17 free fermions in a floor plan of eight rectangles

A B · · ·
· C · · ·
D E F G H

The lettered columns are 1, 1, 2, 2 and 1 wide, and the rows, from the top, 1, 2 and 2 high. Spinless fermions fill the lowest 17 levels λₙ of the continuum −∇² in their union, which has hard walls. Bound each level and the total energy. Which particle numbers close a shell?

Bounds, including those on the gaps between levels, are rounded outwards (lower ones down, upper ones up). Gaps and percentages come from the printed bounds.

With area 18, the Li–Yau bound on the sum is 2π×17²/18 ≥ 100.8. Cutting the region into rectangles, and freeing each side that isn't entirely wall, lowers every level. A rectangle's levels are π² times the sum of (half-waves/length)² along x and y:

piece | size | hard on | levels/π²
AB | 2×1 | left, right, top | (1/2)² + (1/2)² = 1/2; 1 + (1/2)² = 5/4; too high: (1/2)² + (3/2)² = 5/2
C | 1×2 | left, right | 1 + 0 = 1; 1 + (1/2)² = 5/4; too high: 1 + 1 = 2
DE | 2×2 | left, bottom | (1/4)² + (1/4)² = 1/8; (1/4)² + (3/4)² = 5/8; (3/4)² + (1/4)² = 5/8; (3/4)² + (3/4)² = 9/8; too high: (1/4)² + (5/4)² = 13/8
FGH | 5×2 | right, bottom, top | (1/10)² + (1/2)² = 13/50; (3/10)² + (1/2)² = 17/50; (1/2)² + (1/2)² = 1/2; (7/10)² + (1/2)² = 37/50; (1/10)² + 1 = 101/100; (9/10)² + (1/2)² = 53/50; (3/10)² + 1 = 109/100; (1/2)² + 1 = 5/4; (11/10)² + (1/2)² = 73/50; too high: (7/10)² + 1 = 149/100

Hard partitions raise every level:

piece | size | levels/π²
AB | 2×1 | (1/2)² + 1 = 5/4; too high: 1 + 1 = 2
C | 1×2 | 1 + (1/2)² = 5/4; too high: 1 + 1 = 2
DEFGH | 7×2 | (1/7)² + (1/2)² = 53/196; (2/7)² + (1/2)² = 65/196; (3/7)² + (1/2)² = 85/196; (4/7)² + (1/2)² = 113/196; (5/7)² + (1/2)² = 149/196; (6/7)² + (1/2)² = 193/196; (1/7)² + 1 = 50/49; (2/7)² + 1 = 53/49; (3/7)² + 1 = 58/49; 1 + (1/2)² = 5/4; (4/7)² + 1 = 65/49; (5/7)² + 1 = 74/49; (8/7)² + (1/2)² = 305/196; (6/7)² + 1 = 85/49; (9/7)² + (1/2)² = 373/196; too high: 1 + 1 = 2

Crouzeix–Raviart levels μₙ on triangles of diameter at most h give 1/λₙ ≤ 1/μₙ + (0.1893h)² (Liu). This proves λ₂₀ ≥ 19.3, which lets the Lehmann–Goerisch method turn 19 piecewise polynomial Ritz functions into lower bounds. Level by level, there are four lower bounds and two upper ones:

n | ≥ cut | ≥ enclosing 7×5 box | ≥ Liu | ≥ Lehmann | ≤ Ritz | ≤ partitioned
1 | 1.23 | 0.59 | 2.59 | 2.60633 | 2.60634 | 2.67
2 | 2.56 | 1.20 | 3.13 | 3.15575 | 3.15576 | 3.28
3 | 3.35 | 1.78 | 4.16 | 4.18722 | 4.18724 | 4.29
4 | 4.93 | 2.20 | 5.61 | 5.65701 | 5.65703 | 5.70
5 | 4.93 | 2.38 | 7.41 | 7.47549 | 7.47551 | 7.51
6 | 6.16 | 3.39 | 8.67 | 8.83033 | 8.83043 | 9.72
7 | 6.16 | 3.61 | 9.26 | 9.43780 | 9.43791 | 10.08
8 | 7.30 | 3.75 | 9.66 | 9.77173 | 9.77176 | 10.68
9 | 9.86 | 4.35 | 10.17 | 10.27242 | 10.27249 | 11.69
10 | 9.96 | 4.80 | 11.14 | 11.27198 | 11.27209 | 12.34
11 | 10.46 | 5.36 | 11.87 | 12.03160 | 12.03171 | 12.34
12 | 10.75 | 5.43 | 12.17 | 12.33031 | 12.33036 | 12.34
13 | 11.10 | 6.51 | 12.81 | 12.99231 | 12.99257 | 13.10
14 | 12.33 | 6.61 | 14.45 | 14.68510 | 14.68576 | 14.91
15 | 12.33 | 6.77 | 14.75 | 14.98895 | 14.98947 | 15.36
16 | 12.33 | 7.12 | 15.19 | 15.43150 | 15.43182 | 17.13
17 | 14.40 | 7.64 | 16.53 | 16.82530 | 16.82701 | 18.79

Below, bracketing sums the cut and partitioned columns, and the finer Liu row and the last row sum theirs. The other rows are separate runs. Rows with a polynomial degree use Lehmann–Goerisch and Ritz, on meshes that are plain or graded towards the re-entrant corners. Liu's totals are compared with the last upper bound.

method | size | total ≥ | total ≤ | gap/upper | time
bracketing | 4 and 3 pieces | 140 | 182 | 23% | –
Liu, h = 0.56 | 358 edges | 142.5 | – | 17% | 40 ms
Liu, h = 0.14 | 6040 edges | 169.5 | – | 1.4% | 0.6 s
degree 2 | 103 functions | no bound, as Ritz value 19 is 20.92 | 183.1 | – | 6 ms
degree 3 | 250 functions | 167.0 | 173.1 | 3.5% | 20 ms
degree 3, graded | 592 functions | 169.0 | 172.6 | 2.1% | 50 ms
degree 5, graded | 2676 functions | 171.9511 | 171.9553 | 0.0024% | 0.2 s

With λ₁₈ ≥ 17.91679, the lower bounds' mean spacing is 0.901. The widest proved gaps follow four particles (at least 1.81, or 2.0 spacings), 13 particles (at least 1.69, or 1.9 spacings) and three particles (at least 1.46, or 1.6 spacings). Even the narrowest, after eleven particles, is at least 0.29, so all 17 levels are simple.